Quantum Max Cut on a graph with 7 vertices and 12 edges

On 7 qubits, hᵢⱼ = (1 − SWAPᵢⱼ)/2 projects on a singlet. Bound the top eigenvalue λ of Σ hᵢⱼ over the 12 edges 1–2, 2–3, 2–4, 2–6, 2–7, 3–4, 3–7, 4–5, 4–6, 5–6, 5–7, 6–7.

Bounds are rounded outwards (lower ones down, upper ones up). Percentages come from the printed bounds, and the share of λ that the matching achieves is rounded down.

Any state's score bounds λ from below. A maximum cut, {1,4,6,7} | {2,3,5}, misses 2–3, 4–6, 6–7, and scores 9/2 as a product state. Singlets on the matching 1–2, 4–5, 6–7 leave 1/4 on the other edges, and score 3 + 9/4 = 5.25.

From above, a star of d edges has Σh ≤ (d+1)/2, so the positive parts of 2⟨h⟩ − 1 form a fractional matching. Its dual, yᵢ + yⱼ ≥ 1 with y = 1 on {2} and 1/2 on {3…7} (0 elsewhere), gives λ ≤ (12 + 3.5)/2 = 7.75.

Squares of Hermitian operators are nonnegative, and expand by h² = h and {hᵢⱼ, hᵢₖ} = (hᵢⱼ + hᵢₖ − hⱼₖ)/2. Images are under (4 7).
  (9 − 5h₁₂ − 2(h₂₃ + h₂₄ + h₂₇) − 4h₂₆)² = 81 − 40h₁₂ − 19(h₂₃ + h₂₄ + h₂₇) − 34h₂₆ − 5(h₁₃ + h₁₄ + h₁₇) − 10h₁₆ − 2(h₃₄ + h₃₇ + h₄₇) − 4(h₃₆ + h₄₆ + h₆₇), weight 4
  (2 − (h₂₃ + h₃₄ + h₃₇))² = 4 − 2(h₂₃ + h₃₄ + h₃₇) − 0.5(h₂₄ + h₂₇ + h₄₇), weight 26
  (4 − h₂₄ − 2(h₃₄ + h₄₅ + h₄₆))² = 16 − 4h₂₄ − 7(h₃₄ + h₄₅ + h₄₆) − (h₂₃ + h₂₅ + h₂₆) − 2(h₃₅ + h₃₆ + h₅₆), weight 4, 2 images
  (8 − 3(h₂₄ + h₄₆) − 4(h₃₄ + h₄₅))² = 64 − 22.5(h₂₄ + h₄₆) − 28(h₃₄ + h₄₅) − 6(h₂₃ + h₂₅ + h₃₆ + h₅₆) − 4.5h₂₆ − 8h₃₅, weight 3, 2 images
  (3 − 2(h₄₅ + h₄₆ + h₅₆))² = 9 − 6(h₄₅ + h₄₆ + h₅₆), weight 10, 2 images
The weighted sum is ≥ 0, with constant 4×81 + 26×4 + 2×4×16 + 2×3×64 + 2×10×9 = 1120. Dropping non-edges, each coefficient of −h should reach 172:
  1–2: 4×40 = 160, short by 12
  2–3: 4×19 + 26×2 + 2×4×1 + 2×3×6 = 172
  2–4, 2–7: 4×19 + 26×0.5 + 4×4 + 3×22.5 = 172.5
  2–6: 4×34 + 2×4×1 + 2×3×4.5 = 171, short by 1
  3–4, 3–7: 4×2 + 26×2 + 4×7 + 3×28 = 172
  4–5, 5–7: 4×7 + 3×28 + 10×6 = 172
  4–6, 6–7: 4×4 + 4×7 + 3×22.5 + 10×6 = 171.5, short by 0.5 each
  5–6: 2×4×2 + 2×3×6 + 2×10×6 = 172
Since h ≤ 1, λ ≤ (1120 + 14)/172 < 6.5931.

Diagonalization certifies 6.21356 ≤ λ ≤ 6.21357. Measured from the lower end, the stars are 25% off and these squares 6.1%. At level k of a hierarchy, a semidefinite program finds the best sum of squares of degree-k polynomials in Paulis or swaps:
  Pauli level 1 (16 moments): λ ≤ 8.2297, 32% off
  swap level 1 (81 moments): λ ≤ 6.2498, 0.58% off
  Pauli level 2 (81 moments): λ ≤ 6.2215, 0.13% off
  swap level 2 (141 moments, 0.8 s): λ ≤ 6.21357, <0.001% off

Uncertified ⟨h⟩ at swap level 1 (in brackets, the top eigenstate), for one edge of each symmetry class: 0.77 (0.77) on 1–2, 0.34 (0.38) on 2–3, 0.33 (0.30) on 2–4, 0.59 (0.61) on 2–6, 0.69 (0.66) on 3–4, 0.68 (0.72) on 4–5, 0.44 (0.44) on 4–6, 0.27 (0.23) on 5–6. The relaxation puts 7.574 on the 21 pairs within {1…7}, where a total spin ≥ 1/2 allows (7 − 1)(7 + 3)/8 = 7.5. That constraint alone gives 6.2436, closing 17% of the gap.

Total spin 7/2 scores 0. For each lower total spin S, the top eigenvalue, and its bound from swap level 1 with ⟨hS²⟩ = S(S+1)⟨h⟩ imposed:
  S = 5/2, irrep [6,1], dimension 7 − 1 = 6: 3.177; bound 3.177
  S = 3/2, irrep [5,2], dimension 21 − 7 = 14: 5.238; bound 5.253
  S = 1/2, irrep [4,3], dimension 35 − 21 = 14: 6.214; bound 6.232
Only S = 1/2 has a bound reaching λ.

By the printed squares alone, the matching achieves 5.25/6.5931 ≥ 79.6% of λ.